Four estimates tested against bounds for the spin-1/2 XXZ model on a graph of five sites and six bonds

The bonds ⟨ij⟩ are 1–2, 1–3, 2–3, 2–4, 3–4, 3–5. H = Σ J [Δ SᵢᶻSⱼᶻ − SᵢˣSⱼˣ − SᵢʸSⱼʸ], in the sector whose total Sᶻ is N below its maximum. On which side of the lowest eigenvalue E₀ do the usual estimates from three moments of a state φ fall?
  (a) N = 2; J = 4; Δ = 1/2; φ is built from a configuration of lowest energy
  (b) N = 2; J = 4; Δ = 1; φ is built from a configuration of lowest energy

Bounds are rounded outwards (lower ones down, upper ones up), while estimates and Ritz values are rounded to the nearest. Percentages come from the rounded numbers as printed.

(a) No off-diagonal element is positive, so by Perron–Frobenius some ground state is nonnegative and has every symmetry. Up to the site permutation (1 4), the amplitudes (with their weights) are ψ₁ on ↓↓↑↑↑ (2), ψ₂ on ↓↑↓↑↑ (2), ψ₃ on ↓↑↑↓↑ (1), ψ₄ on ↓↑↑↑↓ (2), ψ₅ on ↑↓↓↑↑ (1), ψ₆ on ↑↓↑↑↓ (1), ψ₇ on ↑↑↓↑↓ (1). The weight w counts the configurations that share an amplitude. H is symmetric for the squared norm Σ wψ², and ⟨H⟩ = Σ wψ(Hψ)/Σ wψ². On the amplitudes, H acts as
  (Hψ)₁ = −2ψ₂ − 2ψ₃ − 2ψ₅
  (Hψ)₂ = −2ψ₁ − ψ₂ − 2ψ₃ − 2ψ₄ − 2ψ₅
  (Hψ)₃ = −4ψ₁ − 4ψ₂ − ψ₃
  (Hψ)₄ = −2ψ₂ − 2ψ₆ − 2ψ₇
  (Hψ)₅ = −4ψ₁ − 4ψ₂ − 2ψ₅ − 2ψ₆
  (Hψ)₆ = −4ψ₄ − 2ψ₅ − ψ₆ − 2ψ₇
  (Hψ)₇ = −4ψ₄ − 2ψ₆

φ = (0, 0, 0, 0, 1, 0, 0) has Hφ = (−2, −2, 0, 0, −2, −2, 0) and H²φ = (8, 10, 16, 8, 24, 6, 4). Its means of H, H² and H³ are −2, 24, −132, so its energy is η = −2, with variance σ² = 20 and third central moment κ = −4. In the span of φ and Hφ, the Ritz values are η + y ± √(y² + σ²) with y = κ/(2σ²), here −21/10 ± √(1/100 + 20) ≈ −6.573, 2.373, and φ's squared overlap with the lower state is p = [1 + y/√(y² + σ²)]/2 ≈ 0.489.

For any positive ψ, the lowest level is a weighted average of the entry-by-entry ratios Hψ/ψ, as the overlap of ψ with that nonnegative ground state shows. So the least ratio is a lower bound (Barta), while ⟨H⟩ is an upper bound. ψ = (32, 40, 39, 22, 55, 32, 19) gives Hψ = (−268, −336, −327, −182, −462, −268, −152), with ratios of about −8.375, −8.4, −8.38, −8.27, −8.4, −8.375, −8. The least gives E₀ ≥ −42/5 = −8.4, and ⟨H⟩ = (−17152 − 26880 − 12753 − 8008 − 25410 − 8576 − 2888)/(2048 + 3200 + 1521 + 968 + 3025 + 1024 + 361) ≤ −8.3697.

Hence −8.4 ≤ E₀ ≤ −8.3697, a gap of 0.48% of the trial energy's depth below the best unsymmetrized configuration (at −2). Numerically (uncertified) E₀ ≈ −8.3708, so the lower bound has 96% of the slack.

Set against that enclosure, the estimates from φ (with the Ritz values and p unrounded) are
  Weinstein, η − σ: −6.472, above E₀
  Temple, η − σ²/(β − η) with the upper Ritz value for β: −6.573, above E₀
  Davidson, which multiplies the lower Ritz value's gain on η by 2 − p: −8.911, below E₀
  connected moments, η − σ⁴/κ: 98.000, above E₀
Temple's formula has returned the lower Ritz value, an upper bound: it needs a β that is at most the second level. Weinstein's interval η ± σ always holds some level, but here not the lowest.

(b) Now
  (Hψ)₁ = −2ψ₂ − 2ψ₃ − 2ψ₅
  (Hψ)₂ = −2ψ₁ − 2ψ₂ − 2ψ₃ − 2ψ₄ − 2ψ₅
  (Hψ)₃ = −4ψ₁ − 4ψ₂ − 2ψ₃
  (Hψ)₄ = −2ψ₂ − 2ψ₆ − 2ψ₇
  (Hψ)₅ = −4ψ₁ − 4ψ₂ − 4ψ₅ − 2ψ₆
  (Hψ)₆ = −4ψ₄ − 2ψ₅ − 2ψ₆ − 2ψ₇
  (Hψ)₇ = −4ψ₄ − 2ψ₆

φ = (0, 0, 0, 0, 1, 0, 0) has Hφ = (−2, −2, 0, 0, −4, −2, 0) and H²φ = (12, 16, 16, 8, 36, 12, 4). Its means of H, H² and H³ are −4, 36, −280, so η = −4, with σ² = 20 and κ = 24. The Ritz values are −17/5 ± √(9/25 + 20) ≈ −7.912, 1.112, and p ≈ 0.566.

ψ = (26, 35, 33, 16, 55, 27, 13) gives Hψ = (−246, −330, −310, −150, −518, −254, −118), with ratios of about −9.46, −9.43, −9.39, −9.375, −9.42, −9.41, −9.08. The least gives E₀ ≥ −123/13 ≥ −9.4616, and ⟨H⟩ = (−12792 − 23100 − 10230 − 4800 − 28490 − 6858 − 1534)/(1352 + 2450 + 1089 + 512 + 3025 + 729 + 169) ≤ −9.4149.

Hence −9.4616 ≤ E₀ ≤ −9.4149, a gap of 0.86% of the trial energy's depth below the best unsymmetrized configuration (at −4). Numerically E₀ ≈ −9.4154, so the lower bound has 99% of the slack.

Set against that enclosure, the estimates from φ (with the Ritz values and p unrounded) are
  Weinstein: −8.472, above E₀
  Temple: −7.912, above E₀
  Davidson: −9.608, below E₀
  connected moments: −20.667, below E₀